Sturmian bounds for H₆⁵⁺ as a piece of the body-centred cubic lattice

Nuclei 1–6, each of charge 1, are fixed at (0,1,1), (0,3,1), (1,0,0), (1,2,2), (2,1,1) and (3,2,2), in units of 1.2/√3. An electron in ℝ³, at distances r₁, …, r₆ from them, has H = −½Δ − 1/r₁ − … − 1/r₆ in atomic units. We enclose its ground energy E.

Bounds are rounded outwards (lower ones down, upper ones up), and the ratios Mv/v up for E's lower bound and down for its upper one. Gaps and percentages of −E come from the printed bounds.

The point group is C₁, and no two sites are equivalent. The table gives the distances Rᵢⱼ, the potential of the other charges Zⱼ, and ⟨H⟩ (rounded up) in each nucleus's own 1s orbital. Distances, overlaps and matrices are shown rounded, but used unrounded.
site | to 1 | to 2 | to 3 | to 4 | to 5 | to 6 | Σ Zⱼ/Rᵢⱼ | 1s energy
1 | 0 | 1.39 | 1.2 | 1.2 | 1.39 | 2.30 | 3.55 | −3.48
2 | 1.39 | 0 | 2.30 | 1.2 | 1.96 | 2.30 | 2.94 | −3.10
3 | 1.2 | 2.30 | 0 | 1.96 | 1.2 | 2.4 | 3.03 | −3.14
4 | 1.2 | 1.2 | 1.96 | 0 | 1.2 | 1.39 | 3.73 | −3.59
5 | 1.39 | 1.96 | 1.2 | 1.2 | 0 | 1.2 | 3.73 | −3.59
6 | 2.30 | 2.30 | 2.4 | 1.39 | 1.2 | 0 | 2.84 | −3.02
Site 4 gives E ≤ −3.59, and merging all 6 units of charge gives E ≥ −18.

In the inner product of −½Δ + k²/2, k/rᵢ = Σₙ Pᵢₙ/n, where Pᵢₙ projects on the n² Sturmians of shell n about site i (hydrogen orbitals, all with exponent k). So H ≥ −k²/2 exactly when K = Σ ZᵢPᵢₙ/n is at most k (Birman–Schwinger). Past shell N, replacing 1/n by 1/(N+1) raises K and gives a lower bound on E, while replacing it by 0 gives an upper bound. As Σₙ Pᵢₙ = 1, either leaves a finite matrix.

For N = 1, K ≤ 3 + ½Σ ZᵢPᵢ₁, and that sum's nonzero eigenvalues are those of Mᵢⱼ = S(Rᵢⱼ)Zⱼ, with the overlap S(R) = (1+kR)e^(−kR). For a positive v, the top one lies between the least and greatest (Mv)ᵢ/vᵢ (Collatz–Wielandt). At k = 3.65, S(1.2) = 0.067, S(1.39) = 0.039, S(1.96) = 0.0064, S(2.30) = 0.0021 and S(2.4) = 0.0015. Here are M and a v:
M | 1 | 2 | 3 | 4 | 5 | 6 | v | Mv/v
1 | 1 | 0.039 | 0.067 | 0.067 | 0.039 | 0.002 | 1 | 1.214
2 | 0.039 | 1 | 0.002 | 0.067 | 0.006 | 0.002 | 1 | 1.117
3 | 0.067 | 0.002 | 1 | 0.006 | 0.067 | 0.002 | 1 | 1.145
4 | 0.067 | 0.067 | 0.006 | 1 | 0.067 | 0.039 | 1 | 1.248
5 | 0.039 | 0.006 | 0.067 | 0.067 | 1 | 0.067 | 1 | 1.248
6 | 0.002 | 0.002 | 0.002 | 0.039 | 0.067 | 1 | 1 | 1.112
So K ≤ 3 + 1.248/2 ≤ 3.65, and E ≥ −6.66125.
For the upper bound, K ≥ Σ ZᵢPᵢ₁. At k = 2, S(1.2) = 0.308, S(1.39) = 0.236, S(1.96) = 0.098, S(2.30) = 0.056 and S(2.4) = 0.048. Here are M and a v:
M | 1 | 2 | 3 | 4 | 5 | 6 | v | Mv/v
1 | 1 | 0.236 | 0.308 | 0.308 | 0.236 | 0.056 | 11 | 2.059
2 | 0.236 | 1 | 0.056 | 0.308 | 0.098 | 0.056 | 8 | 2.053
3 | 0.308 | 0.056 | 1 | 0.098 | 0.308 | 0.048 | 9 | 2.011
4 | 0.308 | 0.308 | 0.098 | 1 | 0.308 | 0.236 | 12 | 2.027
5 | 0.236 | 0.098 | 0.308 | 0.308 | 1 | 0.308 | 12 | 2.026
6 | 0.056 | 0.056 | 0.048 | 0.236 | 0.308 | 1 | 8 | 2.004
So K reaches 2.004 ≥ 2, and E ≤ −2.

More shells, with k tuned, give these bounds in interval arithmetic.
N | functions | tail 6/(N+1) | lower | upper | gap/(−E) | time
1 | 6 | 3 | −6.49 | −2.03 | 102% | 30 ms
2 | 30 | 2 | −4.72 | −3.23 | 34% | 30 ms
3 | 84 | 3/2 | −4.46 | −4.02 | 10% | 30 ms
4 | 180 | 6/5 | −4.42 | −4.31 | 2.5% | 60 ms
6 | 546 | 6/7 | −4.401 | −4.378 | 0.52% | 0.2 s
8 | 1224 | 2/3 | −4.397 | −4.386 | 0.25% | 1.4 s
9 | 1710 | 3/5 | −4.3953 | −4.3878 | 0.17% | 2.5 s
From N = 6 to 9 the gap falls like N^−2.8. The upper bound passes site 4's −3.59 by N = 3. An uncertified Ritz calculation in 294 Gaussians gives −4.3925.

A cut only misprices the weight beyond it. Here, uncertified, are the N = 9 trial state's weights ⟨Pᵢₙ⟩ in percent, the Gaussians' ⟨1/rᵢ⟩ = −∂E/∂Zᵢ, and the same derivative of the N = 2 lower bound.
site | n=1 | 2 | 3 | 4 | 5 | n>5 | ⟨1/rᵢ⟩ | at N=2
1 | 25.0 | 40.1 | 26.9 | 5.7 | 1.1 | 1.2 | 1.05 | 1.24
2 | 8.1 | 25.2 | 38.1 | 21.6 | 4.1 | 2.9 | 0.748 | 0.947
3 | 9.5 | 26.9 | 36.8 | 19.9 | 4.2 | 2.7 | 0.775 | 0.996
4 | 32.8 | 41.8 | 20.4 | 3.2 | 0.8 | 1.0 | 1.15 | 1.33
5 | 31.5 | 40.6 | 22.3 | 3.8 | 0.8 | 1.0 | 1.13 | 1.31
6 | 6.2 | 21.3 | 36.5 | 25.6 | 6.9 | 3.5 | 0.697 | 0.907
So ⟨−½Δ⟩ ≈ −4.393 + 1.05 + 0.748 + 0.775 + 1.15 + 1.13 + 0.697 ≈ 1.2. Cutting only some sites from 6 shells to 2 drops the lower bound from −4.401 to −4.483 for {6} (1.9% of −E), −4.465 for {2} (1.5%), −4.462 for {3} (1.4%), −4.421 for {1} (0.46%), −4.416 for {5} (0.34%) and −4.415 for {4} (0.32%).

Changing the charge of {3}, at N = 6:
charge | E
0.25 | [−3.872, −3.853]
0.5 | [−4.039, −4.019]
0.75 | [−4.214, −4.193]
1 | [−4.401, −4.378]
1.25 | [−4.606, −4.578]
1.5 | [−4.838, −4.801]
E is concave in it, with slope −⟨1/r₃⟩. So the chords from 1 to 0.5 and 1.25 prove 0.67 ≤ ⟨1/r₃⟩ ≤ 0.912.